Gap of a frustration-free condensate with 4 modes

N bosons with annihilators a, b, c, d have the Hamiltonian H/N, where H = 3B₁†B₁ + 2B₂†B₂ + 3B₃†B₃ + B₄†B₄ + 2B₅†B₅ + B₆†B₆ + 3B₇†B₇ and
B₁ = a² − d²
B₂ = 4ac − b²
B₃ = ac − d²
B₄ = 2ad − bd
B₅ = b² − 4cd
B₆ = bd − 2c²
B₇ = bd − 2d²
Bound the least nonzero level Δ as N → ∞.

All bounds are rounded outwards (lower ones down, upper ones up). The percentage width comes from the printed bounds.

H is a sum of positive terms hᵢⱼ, one for each pair of particles. On monomials in the creation operators it acts by differentiation, and is an integer matrix. Two particles: H = [[6,0,0,0,0,0,0,−6], [0,35,0,−16,0,0,0,−6], [0,0,4,0,−2,0,0,0], [0,−8,0,8,0,0,−8,0], [0,0,−2,0,5,−4,0,−12], [0,0,0,0,−2,8,0,0], [0,0,0,−16,0,0,32,0], [−6,−3,0,0,−6,0,0,36]] on a²,ac,ad,b²,bd,c²,cd,d²; and H = 0 on any other pair. So a pair term has norm at most 43.776.

Upper bounds. A condensate φ on which every B vanishes has zero energy. Move one boson to an eigenvector of the weighted sum of ∇B∇Bᵀ/|φ|². That state is an eigenstate of H/N up to an error of order 1/√N, so each nonzero eigenvalue x is at least Δ. For example, by amplitudes a:b:c:d,
1:2:1:1 has [[51,−34,35,−18], [−34,69,−68,−36], [35,−68,83,18], [−18,−36,18,72]]/7, x(49x³ − 1925x² + 19146x − 37620) = 0, so Δ ≤ 2.600.

Lower bounds. H² sums products of pair terms that coincide (≥ 0), share one particle (T) or are disjoint (R ≥ 0). If T + tR ≥ κH for n particles and some fixed t, averaging over the n-subsets of N particles gives T + tR(n − 3)/(N − 3) ≥ κH(N − 2)/(n − 2). For large N the left side is at most H², so Δ ≥ κ/(n − 2).

Lower bounds on Δ as n grows. Knabe's version uses only the n-particle gap ε and the pair term's norm, and the other columns are κ/(n − 2):
n | largest matrix | gap ε of H ≥ | Knabe (ε − 43.776)/(n − 2) | t = 0 | t = 1 | t = 100 | seconds
3 | 20 | 1.088 | none | fails (≈ −27) | fails (≈ −27) | fails (≈ −27) | 0.02
4 | 35 | 3.313 | none | fails (≈ −11) | fails (≈ −9.7) | fails (≈ −1.9) | 0.03
5 | 56 | 6.697 | none | fails (≈ −5.8) | fails (≈ −3.5) | 2.31 | 0.03
7 | 120 | 13.9 | none | fails (≈ −2.6) | 0.233 | 2.506 | 0.07
10 | 286 | 21.99 | none | fails (≈ −0.95) | 1.51 | 2.550 | 0.4

So 2.550 ≤ Δ ≤ 2.600, a width of 1.9% of the upper bound. A worst state (uncertified) at n = 10, t = 100 has mean composition 17:52:17:14%, against 14.3:57.1:14.3:14.3% for the best condensate above.